Ground-state bootstrap of three planar rotors with chiral coupling

The angles φⱼ have period 2π, and nⱼ = −i ∂/∂φⱼ has no cut-off. H = n₁² + n₂² + 2n₃² + V, with
  V = 2 cos 2φ₁ + 3 sin(φ₁ − φ₃) + 2 cos 2φ₂ + 3 sin(φ₂ − φ₃) + 2 cos 2φ₃.
Bound the ground energy E₀ on both sides.

Bounds are rounded outwards (lower ones down, upper ones up). Gaps and growth factors come from the printed numbers.

The ground state is invariant under (φ₁, φ₂, φ₃) → (−φ₁, −φ₂, −φ₃ + π), (φ₁, φ₂, φ₃) → (φ₁ + π, φ₂ + π, φ₃ + π) and (φ₁, φ₂) → (φ₂, φ₁). For an angle θ, write i[H, θ] = 2κm with [θ, m] = i, and V′ = i[m, V]. The stationarity of m sin tθ is the recursion 2κt⟨m cos tθ m⟩ = ⟨V′ sin tθ⟩ − ½κt³⟨cos tθ⟩. For instance, at t = 1:
  θ = 2φ₁: κ = 4, m = 0.5n₁, V′ = −2 sin 2φ₁ + 1.5 cos(φ₁ − φ₃)
    ⟨m cos θ m⟩ = (−4 − 8⟨cos 2φ₁⟩ + 3⟨sin(φ₁ + φ₃)⟩ + 4⟨cos 4φ₁⟩ + 3⟨sin(3φ₁ − φ₃)⟩)/32
  θ = φ₁ − φ₃: κ = 3, m = (n₁ − 2n₃)/3, V′ = (−4 sin 2φ₁ + 9 cos(φ₁ − φ₃) + 6 cos(φ₂ − φ₃) + 8 sin 2φ₃)/3
    ⟨m cos θ m⟩ = (−12⟨cos(φ₁ + φ₃)⟩ − 9⟨cos(φ₁ − φ₃)⟩ + 6⟨sin(φ₁ − φ₂)⟩ + 4⟨cos(3φ₁ − φ₃)⟩ + 9⟨sin(2φ₁ − 2φ₃)⟩ + 6⟨sin(φ₁ + φ₂ − 2φ₃)⟩ + 8⟨cos(φ₁ − 3φ₃)⟩)/36
  θ = 2φ₃: κ = 8, m = 0.5n₃, V′ = −1.5 cos(φ₁ − φ₃) − 1.5 cos(φ₂ − φ₃) − 2 sin 2φ₃
    ⟨m cos θ m⟩ = (−4 − 3⟨sin(φ₁ + φ₃)⟩ − 3⟨sin(φ₂ + φ₃)⟩ − 16⟨cos 2φ₃⟩ + 3⟨sin(φ₁ − 3φ₃)⟩ + 3⟨sin(φ₂ − 3φ₃)⟩ + 4⟨cos 4φ₃⟩)/64

For a real periodic F, H is the local energy ε = (H exp F)/exp F plus a positive form in the operators ∂ⱼ − ∂ⱼF. Take
  F = −0.34 cos 2φ₁ − 0.46 sin(φ₁ − φ₃) − 0.34 cos 2φ₂ − 0.46 sin(φ₂ − φ₃) − 0.14 cos 2φ₃
  ∂₁F = 0.68 sin 2φ₁ − 0.46 cos(φ₁ − φ₃)
  ∂₂F = 0.68 sin 2φ₂ − 0.46 cos(φ₂ − φ₃)
  ∂₃F = 0.46 cos(φ₁ − φ₃) + 0.46 cos(φ₂ − φ₃) + 0.28 sin 2φ₃
  ε = −1.1756 + 0.64 cos 2φ₁ + 0.0552 sin(φ₁ + φ₃) + 1.62 sin(φ₁ − φ₃) − 0.4232 cos(φ₁ − φ₂) + 0.64 cos 2φ₂ + 0.0552 sin(φ₂ + φ₃) + 1.62 sin(φ₂ − φ₃) + 0.88 cos 2φ₃ + 0.2312 cos 4φ₁ + 0.3128 sin(3φ₁ − φ₃) − 0.3174 cos(2φ₁ − 2φ₃) − 0.4232 cos(φ₁ + φ₂ − 2φ₃) + 0.2576 sin(φ₁ − 3φ₃) + 0.2312 cos 4φ₂ + 0.3128 sin(3φ₂ − φ₃) − 0.3174 cos(2φ₂ − 2φ₃) + 0.2576 sin(φ₂ − 3φ₃) + 0.0784 cos 4φ₃
A sum of squares proves ε ≥ −4.5, so E₀ ≥ −4.5.

At level L, an operator O combines products of up to L of V's exponentials, and of up to L − 1 with one nⱼ. Every state has ⟨O†O⟩ ≥ 0, and the ground state is stationary and has ⟨O†[H, O]⟩ ≥ 0 too. The least and greatest ⟨H⟩ that they allow bound E₀, by exactly checked semidefinite duals. The gap is from the lower bound to the best trial energy, relative to the energy gained from V, −E₀ ≈ 3.40.

L | operators | lower, from ⟨O†O⟩ alone | lower | upper | gap | seconds
1 | 14 | −4.32 | −4.03 | none | 0.18 | 0.09
2 | 86 | −3.489 | −3.446 | 0.27 | 0.012 | 5

Trial states give E₀ ≤ −3.02 (a product state) and E₀ ≤ −3.404 (all |nⱼ| ≤ 9). With constraints left out at level 2:

restriction | lower | distance from the best trial energy grows by
no exponential multiplies an nⱼ | −3.58 | ×4.2
only multiples of one term's angle | −3.53 | ×3.0
no product of two exponentials | −3.59 | ×4.4
no new operator uses 2φ₁ or 2φ₂ | −3.59 | ×4.4
no new operator uses φ₁ − φ₃ or φ₂ − φ₃ | −3.60 | ×4.7

The constraints bound other means too. The last two columns are uncertified.

mean of | certified at level 2, with ⟨H⟩ ≤ the trial energy | an optimum of ⟨O†O⟩ ≥ 0 at level 1 | product state
sin(φ₁ − φ₃) | [−0.649, −0.603] | −0.64 | −0.58
cos 2φ₁ | [−0.52, −0.40] | −0.53 | −0.57
cos 2φ₃ | [−0.010, 0.083] | 0.012 | 0.17
n₁² | [0.61, 0.81] | 0.52 | 0.86
n₁n₂ | [−0.094, −0.010] | −0.037 | 0 within 10⁻⁴
n₃² | [0.332, 0.412] | 0.27 | 0.33

Second-order perturbation theory gives −4.250, which is provably too low. The harmonic approximation min V + ½Σω, with min V ≈ −8.746 and ω ≈ 3.61, 4.32, 5.81, gives −1.876, which is provably too high.